Frustrated array of π junctions at offset charge 1/2 on the maple-leaf lattice: moment bootstrap

On the infinite maple-leaf lattice (the 3.3.3.3.6 tiling, whose bonds form disjoint hexagons, disjoint triangles and dimers), each site has a phase θ and an integer charge n = −i∂/∂θ. A site has 2 hexagon bonds, 2 triangle bonds and 1 dimer bond. With ν = n − 1/2 and θ_ij = θ_i − θ_j,
H = ½ Σ ν_i² + ¼ Σ_hexagon cos θ_ij + (1/16) Σ_triangle cos θ_ij + ¾ Σ_dimer cos θ_ij.
Bound the ground-state energy per site, e.

Bounds and proved ranges are rounded outwards (lower ends down, upper ends up). Gaps come from the rounded bounds.

A first lower bound is an uncertainty relation. Let C + iS = −¼ Σ_hexagon exp i(θ − θ_j) − (1/16) Σ_triangle exp i(θ − θ_j) − ¾ exp i(θ − θ_dimer) around a site, so that C² + S² ≤ 121/64. For A = ν − i(1/2)S, A†A ≥ 0 reads ν² ≥ ½C − ¼S². A site's energy is at least ½ν² − ½C ≥ (1/8)C² − ¼C − 121/512, so e ≥ −185/512. Using instead ν² ≥ 1/4 and C ≤ 11/8 gives −9/16.

Trial states give the upper bounds −0.0967 from a mean-field product with ⟨n⟩ = 0.50 and |⟨exp iθ⟩| = 0.72; −0.1284 from a product of clusters of 4 sites.

The bootstrap works with the moments of a large periodic lattice's ground state, which stays a ground state when averaged over the space group, complex conjugation, the global phase and (θ, ν) → (−θ, −ν). Let 1 be a neighbour of site 0 across a hexagon bond, 2 be a neighbour across a triangle bond and 3 be a neighbour across a dimer bond, with a prime for another such neighbour, and average over the choices. Products are Weyl-ordered. Then
e = ½⟨ν²⟩ + ¼⟨cos(θ₀ − θ₁)⟩ + (1/16)⟨cos(θ₀ − θ₂)⟩ + (3/8)⟨cos(θ₀ − θ₃)⟩.
Minimizing this under constraints that the ground state obeys gives a lower bound. For any operators O, the matrix ⟨O†O′⟩ is positive (positivity), and ⟨[H, O]⟩ = 0 (stationarity). As no O can lower the energy, the matrix G(O, O′) = ½⟨O†[H, O′] + O′†[H, O]⟩ is positive too (stability). For example,
⟨[H, ν₀ exp i(θ₀ − θ₁)]⟩ = 1/8 + (1/8)⟨cos(θ₁ − θ₁′)⟩ + (1/16)⟨cos(θ₁ − θ₂)⟩ + (3/8)⟨cos(θ₁ − θ₃)⟩ − ⟨ν₀ν₁ cos(θ₀ − θ₁)⟩ + ⟨ν₀² cos(θ₀ − θ₁)⟩ − (1/8)⟨cos(2θ₀ − 2θ₁)⟩ − (1/8)⟨cos(2θ₀ − θ₁ − θ₁′)⟩ − (1/16)⟨cos(2θ₀ − θ₁ − θ₂)⟩ − (3/8)⟨cos(2θ₀ − θ₁ − θ₃)⟩ = 0
⟨[H, ν₀ exp i(θ₀ − θ₂)]⟩ = 1/32 + ¼⟨cos(θ₁ − θ₂)⟩ + (1/32)⟨cos(θ₂ − θ₂′)⟩ + (3/8)⟨cos(θ₂ − θ₃)⟩ − ⟨ν₀ν₂ cos(θ₀ − θ₂)⟩ + ⟨ν₀² cos(θ₀ − θ₂)⟩ − (1/32)⟨cos(2θ₀ − 2θ₂)⟩ − ¼⟨cos(2θ₀ − θ₁ − θ₂)⟩ − (1/32)⟨cos(2θ₀ − θ₂ − θ₂′)⟩ − (3/8)⟨cos(2θ₀ − θ₂ − θ₃)⟩ = 0
G(ν, ν) = −¼⟨cos(θ₀ − θ₁)⟩ − (1/16)⟨cos(θ₀ − θ₂)⟩ − (3/8)⟨cos(θ₀ − θ₃)⟩
G(exp(iθ), exp(iθ)) = 1/2
G(ν exp(iθ), ν exp(iθ)) = 1/8 + (3/2)⟨ν²⟩ − ¼⟨cos(θ₀ − θ₁)⟩ − (1/16)⟨cos(θ₀ − θ₂)⟩ − (3/8)⟨cos(θ₀ − θ₃)⟩
G(exp(iθ), ν exp(iθ)) = 1/4 + ⟨ν²⟩

The first rung is positivity for the operators 1, ν₀, and ν_j and exp ±iθ_0j for the 5 neighbours j of site 0. Later rungs add stationarity and stability, which grow with the moments in use, and these groups of operators (not counting any that the first rung has):
phases (30 operators): exp iθ within three steps
far (41 operators): ν and exp iθ_ij on bonds with an end within one step
two-step (38 operators): exp iθ_ik for two-step paths ijk that contain site 0
doubles (10 operators): exp 2iθ_ij on bonds at site 0
kicks (32 operators): exp iθ_i times 1, ν_i, ν_j or exp iθ_ij on the same bonds
currents (20 operators): ν_i exp ±iθ_ij there
integers: ⟨O†N(N − 1)O′⟩ is positive for phase factors O, as N = n₀ or n₀ + n_j is a whole number
Each dual certificate is checked in interval arithmetic. Its residual is controlled by a priori bounds from ⟨ν²⟩ ≤ 1.7, which holds because e is at most the energy of n = 0.

Each row keeps the earlier constraints. Where there was a choice, the first column shows the gap that each candidate would leave, and the best was taken. Gaps to −0.1284 are relative to the best trial state's gain over the state n = 0, which is 1/8 + 0.1284 = 0.2534.
gap if added | added | moments | largest matrix | e ≥ | gap | seconds (other candidates excluded)
– | first rung | 30 | 17 | −0.2253 | 38% | 0.02
phases 38%, far 36%, two-step 34%, doubles 26%, kicks 22%, currents 22%, integers 38%, stationarity 38%, stability 38% | kicks | 137 | 32 | −0.1840 | 22% | 0.03
phases 21%, far 21%, two-step 22%, doubles 22%, currents 22%, integers 21%, stationarity 21%, stability 21% | integers | 283 | 32 | −0.1807 | 21% | 0.09
phases 19%, far 20%, two-step 20%, doubles 21%, currents 16%, stationarity 18%, stability 18% | currents | 301 | 37 | −0.1685 | 16% | 0.07
phases 14%, far 13%, two-step 13%, doubles 15%, stationarity 15%, stability 15% | two-step | 1202 | 75 | −0.1602 | 13% | 1
phases 12%, far 12%, doubles 12%, stationarity 12%, stability 13% | doubles | 1339 | 85 | −0.1587 | 12% | 1
phases 12%, far 11%, stationarity 12%, stability 12% | far | 1717 | 118 | −0.1570 | 11% | 2
phases 11%, stationarity 11%, stability 11% | stationarity | 1717 | 118 | −0.1558 | 11% | 3
phases 11%, stability 11% | stability | 2954 | 118 | −0.1553 | 11% | 23
– | phases | 3796 | 118 | −0.1553 | 11% | 46
The last rung has 427 stationarity equations. Its gap is 15% without integers, 14% without currents and still 11% without any one of far, two-step, doubles, stationarity, stability, kicks or phases.

Some optimal moments of the first and last rungs follow. They are uncertified, and quantities at an optimum use their unrounded values. Extremizing a moment on the last rung, with the energy held below the best trial state's, proves a range for it. A dash marks a first-rung moment that isn't in e, or a range that wasn't calculated.
moment | first rung | last rung | proved range
⟨ν²⟩ | 0.22 | 0.35 | 0.30 to 0.46
⟨cos(θ₀ − θ₁)⟩ | −0.52 | −0.50 | −0.59 to −0.23
⟨cos(θ₀ − θ₂)⟩ | 0.49 | 0.46 | 0.09 to 0.56
⟨cos(θ₀ − θ₃)⟩ | −0.629 | −0.626 | –
⟨ν₀ν₁⟩ | – | −0.051 | –
⟨cos(2θ₀ − 2θ₁)⟩ | – | 0.049 | –
At the last optimum, G(exp(iθ), ν exp(iθ))² ≤ G(exp(iθ), exp(iθ)) G(ν exp(iθ), ν exp(iθ)) reads 0.603² ≤ 0.500 × 0.986. In all, −0.1553 ≤ e ≤ −0.1284. Fitted to the last rung's moments, the operator A ≈ ν₀ + 0.27i Σ_hexagon sin θ_0j − 0.076i Σ_triangle sin θ_0j + 0.6i Σ_dimer sin θ_0j + 0.071i Σ_hexagon sin 2θ_0j + 0.028i Σ_triangle sin 2θ_0j + 0.1i Σ_dimer sin 2θ_0j has ⟨A†A⟩ = 0.019 before rounding, against 0.35 for its first term alone, so its square is a nearly tight constraint.

With kicks, integers, currents, two-step and doubles added, at other Josephson couplings:
factor | e ≥ | trial state's e | ⟨ν²⟩
1/4 | 0.0658 | 0.0743 | 0.249 to 0.300
1/2 | −0.003 | 0.015 | 0.25 to 0.38
2 | −0.526 | −0.489 | 0.34 to 0.78
4 | −1.368 | −1.315 | 0.53 to 1.18